Exactly solvable pieces for the spin-2 Heisenberg model on the honeycomb lattice

Spins 2 sit on the infinite honeycomb lattice. Its 2D cell has two sites (A1, A2), and A2(−1,0) is A2 shifted by (−1,0) cells. Each cell's three bonds are equivalent, with J = 1: A1–A2, A1–A2(−1,0), A1–A2(0,−1).
H = Σ J Sᵢ·Sⱼ counts each bond once, with ħ = 1. Bound the ground-state energy per site, e.

Decimal bounds are rounded outwards (lower ones down, upper ones up). Gaps and percentages come from the printed numbers.

Let c be the mean of ⟨S·S⟩ over the bonds. There are 3/2 bonds per site, so e = (3/2)c. An operator inequality on a small piece, averaged over its symmetry copies, constrains c in any state. Minimizing e under such constraints gives a lower bound. A piece's sites are numbered as listed, and a sum of spins shares its letter with its quantum number.

Single bonds allow −6 ≤ c ≤ 4, so e ≥ −9, with the optimum c = −6.

Stars.
(a) On the three-arm star {A1, A2, A2(−1,0), A2(0,−1)}, K = S₂+S₃+S₄ and T = S₁+K give S₁·K = (1/2)T(T+1) − (1/2)K(K+1) − 3, with minimum −14 at (K, T) = (6, 4) (next −12 at (5, 3), then −10 at (4, 2)). Its three bonds give 3c ≥ −14, which the last optimum's −18 violates.
By (a), e = (1/2)(3c) ≥ −7, now at c = −14/3.

Trial states give upper bounds.
Put A2 down and A1 up in every cell. Then 3 of 3 bonds are antiparallel, so c = −4 and e ≤ −6.
On each antiparallel bond, with i up and j down, now apply exp(−2iθ SˣᵢSʸⱼ), and write s = sin θ, u = cos θ. These gates commute, and a partner of spin S shortens a site's mean spin by u^(2S). Summing 2S over a site's partners gives m = 12. With g = uᵐ⁻¹, a gated bond's ⟨S·S⟩ is multiplied by gᵢgⱼ + s(gᵢ + gⱼ):
  c = −4u²² − 8su¹¹
At s = 0.09, c ≈ −4.34619 and e ≤ −6.5192.

Each row keeps the pieces above it, except in the last column. Gaps run from the exact fractions above to the −6.5192 of the gated state, relative to its magnitude.
pieces added | inequalities kept for these pieces (the strongest for each left side) | e ≥ | gap | e ≥ from these and single bonds
single bonds | 2 | −9.0000 | 38% | −9.0000
stars | 1 | −7.0000 | 7.4% | −7.0000

So −7.0000 ≤ e ≤ −6.5192.